The Hartree–Fock weight in methyl acrylate, from energy moments

Methyl acrylate, C₄H₆O₂, has the SMILES C=CC(=O)OC, whose order numbers its heavy atoms. Its heavy atoms are held planar, with these (x, y, z) in Å and their images under x → −x: C1 (0, 0.03, −2.51), C2 (0, −0.58, −1.32), C3 (0, 0.21, −0.06), O4 (0, 1.42, 0.02), O5 (0, −0.62, 1.01), C6 (0, 0.04, 2.29), H on C1 (0, 1.12, −2.57), H on C1 (0, −0.52, −3.44), H on C6 (0.89, 0.66, 2.40), H on C6 (0, −0.76, 3.03). The other hydrogens lie on the outer bisectors, with C–H = 1.09 Å. π means odd in x. Ĥ is the Coulomb Hamiltonian of 8 π electrons (38 more are frozen) in 7 orbitals: π₁² π₂² π₃² π₄² of Hartree–Fock (RHF) in cc-pVDZ, and the 3 virtual π combinations closest to the STO-3G space. Its rounded integrals define a finite-basis problem, not the continuum one. Energies are in mEh, with totals counted from E(RHF) = −304.702 Eh. The Fock levels are π₁ −665 (39% on O5), π₂ −551 (26% on O4), π₃ −458 (49% on O5), π₄ −390 (47% on C2), π₅ 191 (37% on C1), π₆ 364 and π₇ 633 (52% on H). Percentages are uncertified weights of orbitals on atoms (all H together) and, below, of vectors in excitations i → a of the RHF determinant (only the largest are listed).

ψ is the lowest of 490 ¹A′ states (in Cs), with energy E₀. Bound w = |⟨Φ|ψ⟩|², for the RHF determinant Φ, from its Lanczos coefficients a_k (diagonal) and b_k, which encode its energy moments, and a sharp floor under the second level. Bounds are rounded outwards. Widths are taken from the printed bounds; other table entries, intermediate steps and diagnostics use unrounded values.

As exceptions, (V/D)², the share of the variance and the share of the slack come from the printed numbers.

The second ¹A′ level (44% π₃ → π₅), rounded down, is β = 331. A verified Cholesky factorization of Ĥ − β plus a rank-one term proves that only ψ lies below it (this step needs the whole matrix, and is not timed below). So w is Φ's whole weight below 331. These are the heaviest excitations in ψ, each with the norm V and mean energy D of its part of ĤΦ, and the first-order weight (V/D)² (all uncertified):
excitation | coupling V | energy D | (V/D)² | weight in ψ
π₄² → π₅² | 79 | 698 | 0.013 | 0.014
π₄² → π₅ π₆ | 70 | 997 | 0.0049 | 0.011
π₄² → π₆² | 72 | 1035 | 0.0048 | 0.0051
π₂ π₄ → π₅ π₆ | 54 | 1103 | 0.0024 | 0.0036
π₃ π₄ → π₅ π₆ | 39 | 1003 | 0.0015 | 0.0021

Their V² make up 38% of the variance, b₁² = 234.70². With a₁ = 0, Cantelli's inequality gives w ≥ 331²/(331² + 234.70²) ≈ 0.665. Next, a₂ = 1124.86, so the Ritz values are 562.43 ∓ √(562.43² + 234.70²) = −47.01 and 1171.87. As E₀ is below the first, averaging (Ĥ − 1171.87)² in Φ gives w ≤ (234.70² + 1171.87²)/1218.88² ≈ 0.962 (Gauss). For the other side, the pivots of the Lanczos matrix minus β start from d₁ = −331, with d₂ = 1124.86 − 331 + 234.70²/331 = 960.3. Closing the chain with a* = β + b₂²/d₂ = 331 + 497.38²/960.3 = 588.6 makes β an eigenvalue, with the levels −67.6, 331 and 1450 (Gauss–Radau) and the lowest eigenvector (1, −0.2878, 0.2182). No spectrum with these moments has less weight below β (Chebyshev–Markov–Stieltjes), so w ≥ 1/(1 + 0.2878² + 0.2182²) ≈ 0.884.

Repeating this for 8 steps (2 ms to find a_k and b_k), the lowest levels also enclose E₀ (Lehmann, Ritz). The last column uses the uncertified w = 0.93666:
k | a_k | b_k | d_k | a* | E₀ ≥ | E₀ ≤ | w ≥ | w ≤ | width/(1 − w)
1 | 0 | 235 | −331 | 165 | −166.5 | 0 | 0.665 | 1 | 5.3
2 | 1125 | 497 | 960 | 589 | −67.6 | −47.0 | 0.884 | 0.962 | 1.2
3 | 1556 | 734 | 967 | 887 | −58.3 | −53.7 | 0.922 | 0.946 | 0.38
4 | 2117 | 885 | 1230 | 968 | −56.3 | −55.1 | 0.9335 | 0.9404 | 0.11
5 | 1990 | 1042 | 1022 | 1394 | −55.88 | −55.54 | 0.9357 | 0.9384 | 0.043
6 | 2299 | 925 | 905 | 1276 | −55.795 | −55.699 | 0.93643 | 0.93733 | 0.014
7 | 2212 | 1133 | 936 | 1703 | −55.776 | −55.743 | 0.93660 | 0.93695 | 0.0055
8 | 2295 | 937 | 592 | 1814 | −55.7718 | −55.7636 | 0.936642 | 0.936742 | 0.0016

At k = 3, 61% of the slack is in the lower bound, whose spectrum puts 0.043 at 331. The true second level has 0.0064, and the heaviest excited levels have 0.0064 at 331 (44% π₃ → π₅), 0.015 at 639 (38% π₄² → π₅²) and 0.0063 at 821 (35% π₄² → π₅ π₆), uncertified. Lowering β to 138 or 22 would leave w ≥ 0.874 or 0.655. Knowing E₀ = −55.77 would give Eckart's w ≥ 331/386.77 ≈ 0.855, and Gordon's w ≤ 1/(1 + (55.77/234.70)²) ≈ 0.947, and then [0.926, 0.940] at k = 2, [0.9348, 0.9375] at k = 3 and [0.93631, 0.93693] at k = 4.

Varying C3–O5 (moving its two sides rigidly), with new orbitals each time:
C3–O5 | b₁ | a₂ | b₂ | β | w ≥ (Cantelli) | w at k = 2 | w later | heaviest excitation
1.20 Å | 235 | 1178 | 508 | 341 | 0.678 | [0.892, 0.965] | [0.9405, 0.9428] at k = 5 | 1.7% π₄² → π₅²
1.35 Å | 235 | 1125 | 497 | 331 | 0.665 | [0.884, 0.962] | [0.9357, 0.9384] at k = 5 | 1.4% π₄² → π₅²
1.50 Å | 235 | 1093 | 492 | 325 | 0.657 | [0.878, 0.960] | [0.9323, 0.9353] at k = 5 | 1.3% π₄² → π₅²
1.60 Å | 235 | 1080 | 490 | 322 | 0.653 | [0.876, 0.959] | [0.9308, 0.9338] at k = 5 | 1.3% π₄² → π₅²

So w falls at each step up to 1.50 Å.